40 bosons on Haldane's sphere at 2l = 18 with V₀ and V₂ repulsion

N = 40 bosons share the 19 orbitals of one Landau level on a sphere, a finite shell with l = 9. That is the value 2l = (1/2) N − 2 of the Read–Rezayi ν = 2 state. With n_m the number of pairs of angular momentum 2l − m (m even), and Haldane's pseudopotentials V_m as coefficients,
H = n₀ + 0.75 n₂.
Bound the ground-state energy E.

Bounds are rounded outwards (lower ones down, upper ones up), and the certificate's constant down. Gaps come from the printed numbers, and the shares of the excess are rounded to sum to 100%.

The 10 numbers n_m ≥ 0 sum to 780. Spread evenly over the pair states they give 253.50, the mean energy of all 4.5×10¹⁴ states. The occupations 8 0 0 0 0 0 0 0 0 24 0 0 0 0 0 0 0 0 8 of the L_z orbitals give E ≤ 174.12. An unrestricted condensate (0.1 s) gives E ≤ 181.10. Gaps to the best upper bound are given as shares of the 79.38 gained below that mean.

Minimizing ⟨H⟩ over mean n_m, under conditions that every state obeys, bounds E from below. The rank-k density multipole has the square G_k = 40 + 2 Σ R_k(m) n_m ≥ 0, where the 6j symbol in R_k(m) = 19(−1)^m{9 9 18−m; 9 9 k} makes it a polynomial in x = (18 − m)(19 − m)/180 − 1: R₁ = x, R₂ = (180 x² + x − 60)/119.
The G_k with k ≤ 1 leave the bound at the trivial 0.
With G₁ and G₂ alone, the minimum 71.92 has n₀ ≈ 71.93, n₄ = 3740/7 and n₁₈ ≈ 173.78, where R₂ ≈ 0.729, −0.461, 1.000 and G₁ = G₂ = 0. Dually, with rounded multipliers, every V_m ≥ 0.1196 + 0.5941 R₁ + 0.4745 R₂, and Σ R_k n_m ≥ −20, so E ≥ 780·0.1196 − 20·1.0686 ≥ 71.91.
With G₁, …, G₃ alone, the minimum 115.09 has n₀ ≈ 115.09, n₄ ≈ 406.15, n₁₀ ≈ 42.62 and n₁₂ ≈ 216.13, where R₃ ≈ 0.530, −0.257, 0.371, 0.035 and G₁ = G₂ = G₃ = 0. Dually, again with rounded multipliers, every V_m ≥ 0.1753 + 0.4479 R₁ + 0.4247 R₂ + 0.2116 R₃, so E ≥ 780·0.1753 − 20·1.0842 ≥ 115.05.
With G₁, …, G₆ alone, the minimum 116.19 has n₀ ≈ 116.20, n₄ ≈ 399.88, n₁₀ ≈ 92.74, n₁₂ ≈ 152.62 and n₁₈ ≈ 18.57, where R₆ ≈ 0.105, −0.060, 0.221, −0.310, 1.000 and G₁ = G₂ = G₃ = G₆ = 0.
With G₁, …, G₈ alone, the minimum 133.95 has n₀ ≈ 133.95, n₄ ≈ 233.15, n₆ ≈ 214.04, n₈ ≈ 65.81, n₁₄ ≈ 42.78 and n₁₆ ≈ 90.27, where R₈ ≈ 0.020, −0.182, 0.254, −0.306, −0.410, 0.035 and G₁ = G₂ = G₆ = G₇ = G₈ = 0.
Each row gives the bound, and the multipole that its minimum violates most, both from unrounded n_m.
conditions | E ≥ | gap | worst multipole | time
G_k, k ≤ 1 | 0.00 | 219% | G₂ = −696 | <1 ms
G_k, k ≤ 2 | 71.92 | 129% | G₇ = −646 | <1 ms
G_k, k ≤ 3 | 115.09 | 74% | G₇ = −221 | <1 ms
G_k, k ≤ 4 | 115.09 | 74% | G₇ = −221 | <1 ms
G_k, k ≤ 5 | 115.09 | 74% | G₇ = −221 | <1 ms
G_k, k ≤ 6 | 116.19 | 73% | G₇ = −294 | <1 ms
G_k, k ≤ 8 | 133.95 | 51% | all ≥ 0 | 1 ms

A rounded certificate for the full linear program subtracts
0.276 G₁ + 0.167 G₂ + 0.129 G₆ + 0.19 G₇ + 0.034 G₈
from H, leaving the constant −31.84000 and pair energies ≥ 0.21157. So E ≥ 780·0.21157 − 31.84000 ≥ 133.18. The best trial state's excess of 40.94 over that sits, by unrounded values, in G₇ (18%), G₁ (17%), G₆ (14%), G₂ (10%), G₈ (10%) and n₁₀ (10%), with the other 21% in smaller terms. The unrounded certificate, which isn't printed, proves the stronger 133.95.

In all, 133.95 ≤ E ≤ 174.12, with the lower bound from the unrounded certificate.

The mean n_m at each optimum, and the structure factor from all the unrounded n_m (uncertified):
m | x | spread evenly | linear program | best trial
0 | 0.90 | 151.89 | 133.95 | 128.29
2 | 0.51 | 135.47 | 0 | 61.11
4 | 0.17 | 119.05 | 233.15 | 175.92
6 | −0.13 | 102.63 | 214.04 | 201.32
8 | −0.39 | 86.21 | 65.81 | 57.69
10 | −0.60 | 69.79 | 0 | 22.89
12 | −0.77 | 53.37 | 0 | 28.80
14 | −0.89 | 36.95 | 42.78 | 39.87
16 | −0.97 | 20.53 | 90.27 | 42.85
18 | −1.00 | 4.11 | 0 | 21.26
G_k/40 for k = 1, …, 12, linear program: 0, 0, 0.46, 13.00, 0.77, 0, 0, 0, 2.48, 1.35, 5.72, 3.84.
Best trial: 0.64, 0.62, 0.79, 9.36, 0.92, 1.06, 0.98, 3.05, 1.13, 2.57, 3.12, 5.35.

Adding ⟨H⟩ ≤ 174.12 and extremizing each quantity proves that every ground state has 86.48 ≤ ⟨n₀⟩ ≤ 174.12, ⟨n₂⟩ ≤ 116.85, ⟨G₄⟩ ≤ 599.60 and G₁ ≤ 145.4. As L(L + 1) = 90 G₁, its angular momentum is L ≤ 113, out of a possible 360.